Choosing moments to bound the energy of the cation of 1H-azepine in the Pariser–Parr–Pople model

The neutral parent is C₆H₇N, with the SMILES C1=CC=CNC=C1. Its seven heavy atoms, numbered in that order, have one π orbital each, and the seven bonds are 1–2–…–7 and 1–7. The Hamiltonian is H = −t Σ hᵢⱼ + Σ εᵢnᵢ + U Σ nᵢ↑nᵢ↓ + Σ Vᵢⱼ(nᵢ − zᵢ)(nⱼ − zⱼ), where hᵢⱼ = Σσ (c†ᵢσ cⱼσ + h.c.) hops along a bond. Here t = 2.4 eV and U = 11.13 eV. The site energy εᵢ is −10 eV on nitrogen 5, and 0 elsewhere. The core charge zᵢ is 2 on atom 5, and 1 elsewhere. The geometry is idealized as flat, with bonds of 1.4 Å and regular rings. The last sum has each pair of atoms once. At r Å apart, Vᵢⱼ is the Mataga–Nishimoto form U/(1 + Ur/14.4) rounded to 0.01 eV, which at the shortest distances gives 5.35 eV at 1.40 Å, 3.77 eV at 2.523 Å and 3.24 eV at 3.15 Å.

E₀ is the lowest energy of this finite lattice model with seven π electrons. Which of nine families of constraints raise a lower bound on it most?

Bounds are rounded outwards (lower ones down, upper ones up), and in the table of candidates, shares between 1.5% and 2% are rounded down. Unless stated otherwise, gaps and percentages come from the printed numbers.

The Hückel levels are −11.093, −4.177, −2.993, −0.465, 1.068, 3.335 and 4.325 eV, so seven free electrons leave an open shell, with one in the orbital at −0.465 eV, at a total of −36.99 eV. With the interaction, the best determinant found gives E₀ ≤ −22.072 eV, and a Lanczos vector of spin 1/2 over 1225 determinants gives E₀ ≤ −23.511 eV. Their difference, 1.439 eV, serves as the correlation energy.

A ground state chosen with total Sᶻ = ½ makes the matrix ⟨A†B⟩ positive semidefinite for A, B in any list of operators, and has ⟨A†(Σnᵢ − 7)⟩ = ⟨A†(Sᶻ − ½)⟩ = 0, so the least ⟨H⟩ under these conditions is a lower bound. The first list has 1, cᵢσ, nᵢ, nᵢ↑nᵢ↓, cᵢ↑cᵢ↓, the spins Sᵢ and their adjoints. Averaging over the symmetry (1↔2, 3↔7, 4↔6) leaves 159 unknown moments, and the bound is −30.545 eV. No state has the optimal moments found. They make atom 3 empty, single and double with probabilities p₀ = 0.008, p₁ = 0.992 and p₂ = 0.000, for which Cauchy–Schwarz limits √(⟨h₂₃⟩² + ⟨h₃₄⟩²) to √(8p₁)(√p₀ + √p₂) = 0.25, yet they have √(1.111² + 1.312²) = 1.72.

At atom 1 the equations of motion are
  [c₁↑, H] = −2.4c₂↑ − 2.4c₇↑ + 11.13n₁↓c₁↑ + φc₁↑,
  [n₁↓c₁↑, H] = 11.13n₁↓c₁↑ + φn₁↓c₁↑ − 2.4(n₁↓c₂↑ − S⁻₁c₂↓ + c†₂↓c₁↑c₁↓) − 2.4(n₁↓c₇↑ − S⁻₁c₇↓ + c†₇↓c₁↑c₁↓),
where φ = 5.35(n₂ − 1) + 5.35(n₇ − 1) + 3.77(n₃ − 1) + 3.77(n₆ − 1) + … is the potential of the other atoms.
They suggest some of these nine candidates, each taken together with adjoints, spin-rotated images and i ↔ j:
- Hubbard operators: nᵢ↓cᵢ↑ on the 7 atoms
- bond hops: c†ᵢσ cⱼσ′ on the 7 bonds
- bond pairs: cᵢσ cⱼσ′ on the 7 bonds
- spin-dressed electrons: Sᶻᵢcⱼ↑ + S⁻ᵢcⱼ↓ on the 7 bonds
- charge-dressed electrons: nᵢcⱼ↑ on the 7 bonds
- spin-3/2 operators: S⁺ᵢcⱼ↓ on the 7 bonds
- exchange operators: Sᵢ·Sⱼ on the 7 bonds
- distant spin dressings: Sᶻᵢcₖ↑ + S⁻ᵢcₖ↓ on the 7 pairs i, k two bonds apart
- three-site density matrices: ρ ⪰ 0 on the 7 connected triples

Each round tries every candidate left. The table gives the share of the remaining gap that it closes, and the best is kept. A row ends when its family is kept. We stop after six rounds. Figures for sets whose bounds aren't printed use unrounded values.

candidate | round 1 | round 2 | round 3 | round 4 | round 5 | round 6
Hubbard operators | 64% | 10% | 21% | 20%
bond hops | 79%
bond pairs | 45% | 8% | 8% | 1% | 0.2% | 0.5%
spin-dressed electrons | 0% | 22%
charge-dressed electrons | 38% | 2% | 6% | 5% | 12%
spin-3/2 operators | <0.1% | 1.9% | 4% | 4% | 5% | 6%
exchange operators | 0% | 1.8% | 4% | 2% | 1% | 1%
distant spin dressings | 0% | 1% | 3% | 5% | 11% | 17%
three-site density matrices | 70% | 20% | 30%

round | added | moments | largest block | seconds for the kept set | E₀ ≥ | gap/correlation energy
1 | bond hops | 436 | 25 | 0.7 | −25.015 | 105%
2 | spin-dressed electrons | 576 | 25 | 1.0 | −24.686 | 82%
3 | three-site density matrices | 1073 | 25 | 3.6 | −24.335 | 57%
4 | Hubbard operators | 1137 | 25 | 3.9 | −24.170 | 46%
5 | charge-dressed electrons | 1393 | 25 | 5.8 | −24.088 | 40%
6 | distant spin dressings | 1844 | 29 | 10 | −23.990 | 33%

The spin-dressed electrons work together with the bond hops: they raise the bound by under 0.001 eV in round 1, but by 0.329 eV in round 2. Once the bond hops are in, the gain from three-site density matrices falls from 4.916 eV to 0.302 eV. Leaving one family out of the final set multiplies its gap by 1.17 (bond hops), 1.34 (spin-dressed electrons), 1.21 (three-site density matrices), 1.51 (Hubbard operators), 1.23 (charge-dressed electrons) and 1.20 (distant spin dressings).

Here are some uncertified moments of the optima found, beside the symmetry-averaged trial state's. Some spin correlations are left out.

moment | round 1 | round 2 | round 6 | trial state
⟨n₁⟩ | 0.903 | 0.902 | 0.917 | 0.911
⟨n₃⟩ | 0.934 | 0.933 | 0.938 | 0.933
⟨n₄⟩ | 0.943 | 0.936 | 0.932 | 0.921
⟨n₅⟩ | 1.440 | 1.458 | 1.427 | 1.470
⟨n₁↑n₁↓⟩ | 0.084 | 0.088 | 0.113 | 0.123
⟨n₃↑n₃↓⟩ | 0.098 | 0.102 | 0.123 | 0.131
⟨n₄↑n₄↓⟩ | 0.105 | 0.106 | 0.126 | 0.134
⟨n₅↑n₅↓⟩ | 0.465 | 0.478 | 0.455 | 0.493
⟨h₁₂⟩ | 1.120 | 1.162 | 1.214 | 1.380
⟨h₁₇⟩ | 1.118 | 1.044 | 1.012 | 0.877
⟨h₃₄⟩ | 1.155 | 1.189 | 1.231 | 1.377
⟨h₄₅⟩ | 1.065 | 1.011 | 0.993 | 0.915
⟨S₁·S₂⟩ | – | −0.296 | −0.292 | −0.327
⟨S₁·S₇⟩ | – | −0.232 | −0.204 | −0.117
⟨S₃·S₄⟩ | – | −0.300 | −0.288 | −0.318
⟨S₄·S₅⟩ | – | −0.169 | −0.166 | −0.113

The mean occupations per one-electron orbital, each rounded on its own, are:

level | round 1 | round 2 | round 6 | trial state
−11.093 | 1.820 | 1.817 | 1.788 | 1.800
−4.177 | 1.975 | 1.904 | 1.891 | 1.905
−2.993 | 1.871 | 1.867 | 1.865 | 1.871
−0.465 | 0.679 | 0.831 | 0.925 | 1.091
1.068 | 0.468 | 0.381 | 0.353 | 0.160
3.335 | 0.065 | 0.123 | 0.112 | 0.110
4.325 | 0.121 | 0.076 | 0.065 | 0.064

With the multipliers checked in interval arithmetic, the families kept give −23.990 ≤ E₀ ≤ −23.511 eV.